Pairing of 29 active spin-½ atoms in shells of an isotropic three-dimensional trap: quasi-spin bounds

The model keeps six levels at ε = 0, 1, 2, 3, 4, 5 (in model units), with room for 1, 3, 6, 10, 15, 21 time-reversed pairs. Of the 29 spin-½ atoms, one in level 4 stays unpaired (seniority 1), and its fixed energy 3 is left out. With p_j pairs in level j, and S₊ = Σ S_j₊ creating a pair in any state,
H = 2 p₂ + 4 p₃ + 6 p₄ + 8 p₅ + 10 p₆ − G S₊S₋, G = 0.5.
Bound the lowest energy E in this sector.

Bounds are rounded outwards (lower ones down, upper ones up), and the terms that go into them to the safe side. Gaps come from the printed numbers, unless stated otherwise.

Blocking leaves Ω = 1, 3, 6, 9, 15, 21 places for 14 pairs. The levels are quasi-spins 1/2, 3/2, 3, 9/2, 15/2, 21/2, with S_j₊S_j₋ = p_j(Ω_j − p_j + 1). The Fermi sea p = (1, 3, 6, 4, 0, 0) gives E ≤ 54 − 0.5·(1·1 + 3·1 + 6·1 + 4·6) = 37. The total quasi-spin is ≤ 55/2, so its Casimir gives S₊S₋ ≤ 14·42 = 588 and E ≥ 54 − 0.5·588 = −240. The state φ that attains 588 fills each level to 14/55, and has energy (14/55)·414 − 294 ≤ −188.6.

Pair vibrations (RPA). Close the lowest three levels, with ten pairs and energy 30. Let b = S_j₋/√Ω_j above and S_j₊/√Ω_j below. Then b†b is at most the number of excitations and [b, b†] ≤ 1, so Bogoliubov's sum of squares for true bosons, if stable, still bounds H from below. Give the bosons the coupling 0.039, and bound the other 0.461 of G by the Casimir. The modes solve
1/z + 3/(z − 2) + 6/(z − 4) + 9/(6 − z) + 15/(8 − z) + 21/(10 − z) = 1/0.039.
At z = 5.04 the left side is at most 0.199 + 0.987 + 5.770 + 9.375 + 5.068 + 4.234 < 1/0.039, so this chemical potential is stable, and the roots below that are ≤ 0.05, 2.15 and 4.66. Their shifts from the closed levels give the zero-point energy, and the four extra pairs count at the chemical potential, so E ≥ 30 + 4·5.04 − (0.05 − 0) − (2.15 − 2) − (4.66 − 4) − 0.461·588 ≥ −221.8.

Schur complement. The state φ draws 14 of 55 places without replacement, so its energy variance is (14·41/54)·[3492/55 − (414/55)²] ≤ 72.62. Orthogonal to φ the quasi-spin is ≤ 53/2, so S₊S₋ ≤ 13·41 and H ≥ 54 − 0.5·533 = −212.5. With φ's energy rounded down, the lower root of (−188.62 − E)(−212.5 − E) = 72.62 gives E ≥ −215.3.

Two-level pieces. Write H as a sum of five pieces, each with one step of the spectrum and a share of G, so that E is at least the sum of their minima. With q pairs above level k, a piece is tridiagonal in q, for two quasi-spins that Perron–Frobenius makes maximal.
k | piece | quasi-spins | q | lowest ≥
1 | 2 q − 0.045 S₊S₋ | 1/2, 27 | 13 to 14 | 0.63
2 | 2 q − 0.08 S₊S₋ | 2, 51/2 | 10 to 14 | −21.86
3 | 2 q − 0.115 S₊S₋ | 5, 45/2 | 4 to 14 | −45.82
4 | 2 q − 0.135 S₊S₋ | 19/2, 18 | 0 to 14 | −62.40
5 | 2 q − 0.125 S₊S₋ | 17, 21/2 | 0 to 14 | −64.22
Piece 1 has diagonal (1.385, 2.17) and off-diagonal −0.045·(√574). Shifted by −0.63, its pivots are 0.755, 0.00046 > 0.
Piece 2 has diagonal (−13.92, −14.56, −14.88, −14.88, −14.56) and off-diagonal −0.08·(√1804, √2880, √3042, √2128). Shifted by 21.86, its pivots are 7.94, 5.85, 3.83, 1.89, 0.10 > 0.
Summing all five, E ≥ −193.67.

Barta. No off-diagonal element of H is positive, so E is at least the least local energy Hψ/ψ of any ψ > 0. With the amplitude Π x_j^p_j on each placement of the 14 pairs, Hψ/ψ = Σ 2ε_j p_j − G[14 + (Σ p_j/x_j)(Σ (Ω_j − p_j) x_j)]. For x = 1, 0.9256, 0.8523, 0.7862, 0.7309, 0.6825, the five lowest of the 3,130 fillings p and the highest are
(0, 0, 0, 0, 0, 14): 140 − 0.5·(14 + 20.5129·31.7074) ≥ −192.21
(1, 3, 6, 4, 0, 0): 54 − 0.5·(14 + 16.3687·29.227) ≥ −192.21
(1, 0, 4, 9, 0, 0): 70 − 0.5·(14 + 17.1407·29.7774) ≥ −192.21
(1, 3, 1, 9, 0, 0): 64 − 0.5·(14 + 16.862·29.5575) ≥ −192.20
(1, 1, 3, 9, 0, 0): 68 − 0.5·(14 + 17.0478·29.7041) ≥ −192.20
(0, 3, 3, 0, 0, 8): 98 − 0.5·(14 + 18.4827·30.4687) ≥ −190.58
So E ≥ −192.21.

The projected BCS state (S₁₊ + 0.92 S₂₊ + 0.85 S₃₊ + 0.79 S₄₊ + 0.73 S₅₊ + 0.68 S₆₊)¹⁴|blocked⟩/14! has a squared norm of about 1.44×10⁹, the t¹⁴ coefficient of (1 + t) (1 + 0.8464 t)³ (1 + 0.7225 t)⁶ (1 + 0.6241 t)⁹ (1 + 0.5329 t)¹⁵ (1 + 0.4624 t)²¹. It has ⟨p⟩ ≈ 0.381, 1.03, 1.84, 2.48, 3.67, 4.60 and, from unrounded values, Σ 2ε_j⟨p_j⟩ ≤ 99.6756 and ⟨S₊S₋⟩ ≥ 582.0919, so E ≤ 99.6756 − 0.5·582.0919 ≤ −191.370. Barta's least and greatest local energies Hψ/ψ for a converged ψ > 0 (3,130 components, 0.1 s) give −191.372 ≤ E ≤ −191.371, with ⟨p⟩ ≈ 0.379, 1.02, 1.84, 2.47, 3.68, 4.61. That upper bound is a gain of 228.371 on the sea, of which this projected state misses 0.00044%.

The column G = 0.5 gives the gap from each lower bound above to −191.371, as a share of that gain. The other two use their own gains, and retuned, unrounded bounds.
method | G = 0.125 | G = 0.5 | G = 2 | time
Casimir | 134% | 21% | 4.8% | <1 ms
bosons | 72% | 13% | 3.1% | 0.1 s
Schur | 116% | 10% | 0.052% | <1 ms
two-level pieces | 22% | 1.0% | 0.050% | 0.1 s
Barta | 11% | 0.37% | 0.018% | 80 ms